Closed-form bounds for a C₂₄H₁₆ hydrocarbon with five hexagons in the Hubbard model

The molecule is C₂₄H₁₆, with the SMILES C=C1C(=CC2=CC=CC=C2)C2=CC=CC3=CC=C4C=CC=C1C4=C32. Its 24 carbons, numbered in that order, have one π orbital each, and the 28 bonds are 1–2–…–10, 11–12–…–24, 2–22, 3–11, 5–10, 11–24, 15–24 and 18–23. The Hamiltonian is H = −t Σ hᵢⱼ + U Σ nᵢ↑nᵢ↓, where hᵢⱼ = Σσ (c†ᵢσ cⱼσ + h.c.) hops along a bond. Here t = 1 and U = 1, so energies are in units of t.

We bracket E₀, the lowest energy of this finite lattice model with 24 π electrons, from the bond graph and its spectrum. Working figures are rounded, while bounds come from interval arithmetic.

Bounds are rounded outwards (lower ones down, upper ones up), and working figures to the nearest. Gaps and percentages come from the printed bounds, and a percentage after “at least” is rounded down.

The graph is bipartite, with the 12 atoms 1, 3, 5, 7, 9, 12, 14, 16, 18, 20, 22 and 24 on one sublattice and 12 on the other, so by Lieb's theorem the ground state has spin 0. Its adjacency matrix A has no zero eigenvalues, and the eigenvalues are ±x, where y = x² solves y¹² − 28y¹¹ + 337y¹⁰ − … + 100 = 0. So x = 2.5836, 2.1708, 2.0099, 1.9303, 1.4142, 1.3504, 1.2553, 1.0997, 1, 0.9006, 0.5511 and 0.3512. Dropping the repulsion gives E₀ ≥ −2Σx ≥ −33.235.

Langer and Mattis's bound splits H − 6 by spin, into two copies of Tσ + 0.25Σsᵢ(nᵢσ − ½), where Tσ is one spin's hopping and sᵢ = 2nᵢ,−σ − 1 = ±1 is conserved. With s the diagonal matrix of those signs, each is at least −½tr√(A² + 0.0625 − 0.25(As + sA)). Changing sign on one sublattice reverses only the last term, so by concavity it can be dropped:
E₀ ≥ 6 − tr√(A² + 0.0625) ≈ 6 − 2(2.5957 + 2.1851 + 2.0254 + 1.9464 + 1.4361 + 1.3733 + 1.2800 + 1.1278 + 1.0308 + 0.9347 + 0.6052 + 0.4311) = −27.9432, and the certified bound is E₀ ≥ −27.944.

Counting closed walks avoids the eigenvalues. From tr A² = 56, Jensen's inequality gives E₀ ≥ 6 − 24√(7/3 + 0.0625) ≥ −31.149. The graph has 28 bonds, 41 two-bond paths, 61 three-bond paths, nine three-armed stars and five 6-cycles, so tr A⁴ = 2×28 + 4×41 = 220 and tr A⁶ = 2×28 + 12×41 + 6×61 + 12×9 + 12×5 = 1082. The Gauss rule with these moments of y = x² has nodes at the roots of 134y² − 853y + 762, 1.0748 and 5.2909, with weights 16.8358 and 7.1642. It can only overestimate √(y + 0.0625), whose fourth derivative is negative, so E₀ ≥ −28.531, which recovers 82% of the 3.205 that Jensen lost.

From above, the free determinant has double occupancy 1/4 on each atom, so E₀ ≤ 6 − 2Σx ≤ −27.234.

The free determinant Φ can also be mixed with Σ(nᵢ↑ − ½)(nᵢ↓ − ½)Φ. Φ's bond orders pᵢⱼ = (sign A)ᵢⱼ run from 0.397 on 2–22 to 0.807 on 1–2. Before rounding, they have Σp⁴ = 4.231 over all pairs and Σp³ = 6.392 over bonds. By Wick's theorem the new state has norm² v = (24 + 2×4.231)/16 = 2.029, and lies (33.234 + 2×6.392)/(4v) = 5.670 above Φ. This two-state mixture has about −27.234 + 2.835 − √(2.835² + v), and gives E₀ ≤ −27.571.

With the two-state mixture, −27.944 ≤ E₀ ≤ −27.571, a gap of 1.4% of that state's binding energy from separate atoms. A matrix-product state of bond dimension 200 reaches −27.583, so at least 3% of that gap is on the upper side. Redoing the closed-form constructions at other U gives:

U | E₀ ≥ | ≤ free determinant | ≤ two-state mixture | gap to the best of these
0.25 | −31.781 | −31.734 | −31.756 | 0.079%
0.5 | −30.417 | −30.234 | −30.322 | 0.31%
2 | −23.854 | −21.234 | −22.418 | 6.4%
3 | −20.646 | −15.234 | −17.527 | 18%
4 | −18.090 | −9.234 | −12.762 | 42%